Two-sided bounds on the π ionization energies of tropothione

Tropothione, C₇H₆S, is the planar ring C(S)–CH–CH–CH–CH–CH–CH, numbered 1 to 7 in that order, with S8 on C1. The ring atoms lie on a circle in the yz plane, with z pointing from its centre to C1 and numbers increasing from +z towards +y, and outside bonds are radial. Its bonds, and their symmetric copies, are C1–C2 = 1.45, C2–C3 = 1.37, C3–C4 = 1.43, C4–C5 = 1.37, C1–S8 = 1.68 and C–H = 1.09 Å. Ĥ is the Coulomb Hamiltonian of 8 π electrons (56 more are frozen) in 8 orbitals: π₁² π₂² π₃² π₄² of Hartree–Fock (RHF) in cc-pVDZ, and the 4 virtual π combinations closest to the STO-3G space. Its rounded integrals define a finite-basis problem, not the continuum one. Energies are in eV, with totals counted from E(RHF) = −666.065 Eh. The Fock levels are π₁ −14.23, π₂ −11.52 (26% on C1), π₃ −11.05 (27% each on C3 and C6), π₄ −7.71 (49% on S8), π₅ 3.10 (32% on C1), π₆ 3.36 (24% each on C2 and C7), π₇ 10.46 (28% on C1) and π₈ 10.60 (26% each on C4 and C5). Percentages are uncertified weights of orbitals on atoms and, below, of vectors in excitations i → a of the RHF determinant (only the largest are listed).

ψ is the lowest of 900 ¹A₁ states (in C₂v). Bound the vertical ionization energies I₁ ≤ I₂ ≤ …, counted within each symmetry, to ²B₁ and ²A₂ states of C₇H₆S⁺ in the same orbitals, with trial spaces of up to n + 1 holes and n particles (1h, 2h1p, …) and sharp floors under higher levels. Bounds are rounded outwards. Widths are taken from the printed bounds; other table entries, intermediate steps and diagnostics use unrounded values.

As exceptions, the intervals for I + ε and comparisons between bounds come from the printed numbers. In the tables, the Ritz value θ₁ is an upper bound, and so is rounded up.

A converged Temple bound fixes ψ's energy at −2.4736. Counted from there, Ritz values θ_j are upper bounds on I_j. Let W be the Gram matrix of their residuals, with W₁₁ = σ₁². Let β_m be level m + 1, rounded down after an untimed diagonalization and proved by a Cholesky factorization, so that I_(m+1) ≥ β_m. If θ_m < β_m, the eigenvalues of the m×m matrix θ_j δ_jk − W_jk/√((β_m − θ_j)(β_m − θ_k)) are lower bounds on I₁ to I_m (Lehmann; Temple for m = 1).

²B₁ has 1182 states, beginning with 84% π₄ hole, 63% π₂ hole, 51% π₁ hole and 29% π₄² → π₅, and β₁ = 10.54, β₂ = 12.61 and β₃ = 13.08. The bare π₄ hole has θ = 7.713 + 2.474, and 20% of its variance is from 2h1p terms; its largest part is 8.1% π₂ π₄ → π₅. At 3h2p, θ₁ = 7.778, θ₂ = 10.943, W₁₁ = 6.560, W₂₂ = 10.37 and |W₁₂| = 1.255. Temple gives I₁ ≥ 7.778 − 6.560/(10.54 − 7.778) ≈ 5.40. For m = 2 the diagonal is 7.778 − 6.560/4.832 = 6.42 and 10.943 − 10.37/1.667 = 4.72, and the coupling 1.255/√(4.832×1.667) = 0.442, so I₁ ≥ 4.61 and I₂ ≥ 6.52.
space | size | ms | θ₁ | σ₁ | I₁ ≥ (m = 1) | I₁ ≥ (m = 2) | I₁ ≥ (m = 3) | I₂ without β₁ | I₃ without β₂
1h | 3 | 6 | 10.19 | 6.88 | −124 | – | – | ≤ 14.00 | ≤ 16.71
2h1p | 35 | 6 | 9.34 | 6.10 | −21.49 | −160 | – | [−2.01, 12.41] | ≤ 14.69
3h2p | 209 | 9 | 7.78 | 2.56 | 5.40 | 4.61 | – | [6.52, 10.95] | ≤ 13.12
4h3p | 591 | 35 | 7.66 | 1.72 | 6.62 | 7.05 | 2.33 | [8.94, 10.64] | [9.26, 12.72]
5h4p | 976 | 110 | 7.584 | 0.420 | 7.523 | 7.548 | 7.551 | [10.38, 10.56] | [11.58, 12.63]
6h5p | 1148 | 180 | 7.5812 | 0.207 | 7.5665 | 7.5725 | 7.5732 | [10.525, 10.548] | [12.46, 12.62]
At 5h4p, m = 3 is 1.8 times as tight as Temple. At 4h3p, m = 3 is 5.1 times looser than Temple.

²A₂ has 1170 states, beginning with 76% π₃ hole, 57% π₄² → π₆, 46% π₃ π₄ → π₅ and 31% π₁ π₄ → π₆, and β₁ = 12.16, β₂ = 14.03 and β₃ = 14.83. The bare π₃ hole has θ = 11.047 + 2.474, and 24% of its variance is from 2h1p terms; its largest part is 5.8% π₃ π₄² → π₅². At 3h2p, Temple gives I₁ ≥ 10.833 − 2.813²/(12.16 − 10.833) ≈ 4.86.
space | size | ms | θ₁ | σ₁ | I₁ ≥ (m = 1) | I₁ ≥ (m = 2) | I₁ ≥ (m = 3)
1h | 1 | 2 | 13.53 | 6.67 | – | – | –
2h1p | 33 | 5 | 12.43 | 5.87 | – | −1448 | –
3h2p | 203 | 7 | 10.84 | 2.81 | 4.86 | −13.69 | –
4h3p | 585 | 30 | 10.65 | 1.84 | 8.41 | 9.63 | 7.53
5h4p | 964 | 100 | 10.562 | 0.513 | 10.397 | 10.486 | 10.500
6h5p | 1136 | 160 | 10.558 | 0.244 | 10.520 | 10.540 | 10.543
At 5h4p, m = 3 is 2.7 times as tight as Temple. At 3h2p, m = 2 is 4.1 times looser than Temple.

The best bounds, including those from β, compare with Koopmans' theorem (ε is the Fock level, as rounded) as follows, for the distinct tabulated levels enclosed to within 2 eV:
state | largest part | I | width/I | Koopmans' −ε | I + ε
1 ²B₁ | 84% π₄ hole | [7.5732, 7.5812] | 0.11% | 7.71 | [−0.1368, −0.1288]
2 ²B₁ | 63% π₂ hole | [10.54, 10.548] | 0.076% | 11.52 | [−0.980, −0.972]
1 ²A₂ | 76% π₃ hole | [10.543, 10.558] | 0.14% | 11.05 | [−0.507, −0.492]
3 ²B₁ | 51% π₁ hole | [12.61, 12.62] | 0.079% | 14.23 | [−1.62, −1.61]

The order of 2 ²B₁ and 1 ²A₂ is not decided.